A sum of squares for the XYZ model on two triangles that share a side

Each site has a spin ½ with Pauli matrices X, Y, Z, and a string is a product of these. Enclose the lowest eigenvalue E₀ of
  H = X₁X₂ + X₁X₃ + X₂X₃ + X₂X₄ + X₃X₄ + Y₁Y₂ + Y₁Y₃ + 4Y₂Y₃ + Y₂Y₄ + Y₃Y₄ + Z₁Z₂ + Z₁Z₃ + Z₂Z₃ + Z₂Z₄ + Z₃Z₄

Bounds are rounded outwards (lower ones down, upper ones up). Percentages come from the rounded numbers as printed.

Giving each term its own lowest eigenvalue, E₀ ≥ −18. The aim is to write the energy as a constant plus squares A†A, whose means cannot be negative. H is unchanged by the site permutations (1 4) and (2 3). Average the ground state over the group that these generate, and write ≃ between operators that then have equal means. Then H ≃ 4X₁X₂ + X₂X₃ + 4Y₁Y₂ + 4Y₂Y₃ + 4Z₁Z₂ + Z₂Z₃. In A†A, two strings with real coefficients leave a cross term only if they commute, and a relative factor i reverses that. Take
  A₁ = 6 + 4X₁X₃ + 4Y₁Y₂ + 8Y₂Y₃ − 3iY₁Z₂X₃ + 3iZ₁X₂Y₃ − 3iX₁Z₂Y₃
    A₁†A₁ = 159 + 48X₁X₃ + 30Y₁Y₂ + 96Y₂Y₃ + 72Z₁Z₂ + 24Z₂Z₃ + 64Y₁Y₃ + 24X₂X₃ + 48X₁X₂ + 18Z₁Z₃ ≃ 159 + 96X₁X₂ + 94Y₁Y₂ + 96Y₂Y₃ + 90Z₁Z₂ + 24Z₂Z₃ + 24X₂X₃
Let W = A₁†A₁, and compare it with the energy term by term:
operator | coefficient in W | in 24H
X₁X₂ | 96 | 96
X₂X₃ | 24 | 24
Y₁Y₂ | 94 | 96
Y₂Y₃ | 96 | 96
Z₁Z₂ | 90 | 96
Z₂Z₃ | 24 | 24
1 | 159 | 0
So 24H ≃ W − 159 + 2Y₁Y₂ + 6Z₁Z₂. As ⟨W⟩ ≥ 0 and no string's mean exceeds 1 in size, E₀ ≥ (−159 − 2 − 6)/24 = −167/24 ≥ −6.9584.

For an upper bound, take the uniform mixture with X₂X₃ = Y₂Y₃ = −1. Only products of the fixed strings have nonzero means, so ⟨X₁X₂⟩ = ⟨X₁X₃⟩ = ⟨X₂X₄⟩ = ⟨X₃X₄⟩ = ⟨Y₁Y₂⟩ = ⟨Y₁Y₃⟩ = ⟨Y₂Y₄⟩ = ⟨Y₃Y₄⟩ = ⟨Z₁Z₂⟩ = ⟨Z₁Z₃⟩ = ⟨Z₂Z₄⟩ = ⟨Z₃Z₄⟩ = 0, ⟨Z₂Z₃⟩ = −1. This gives ⟨H⟩ = −1 + 4·(−1) − 1 = −6.

Hence −6.9584 ≤ E₀ ≤ −6, a gap of 16% of the trial energy's depth below the spectrum's mean (at 0). Numerically (uncertified) E₀ ≈ −6.7446, so the upper bound has 78% of the slack.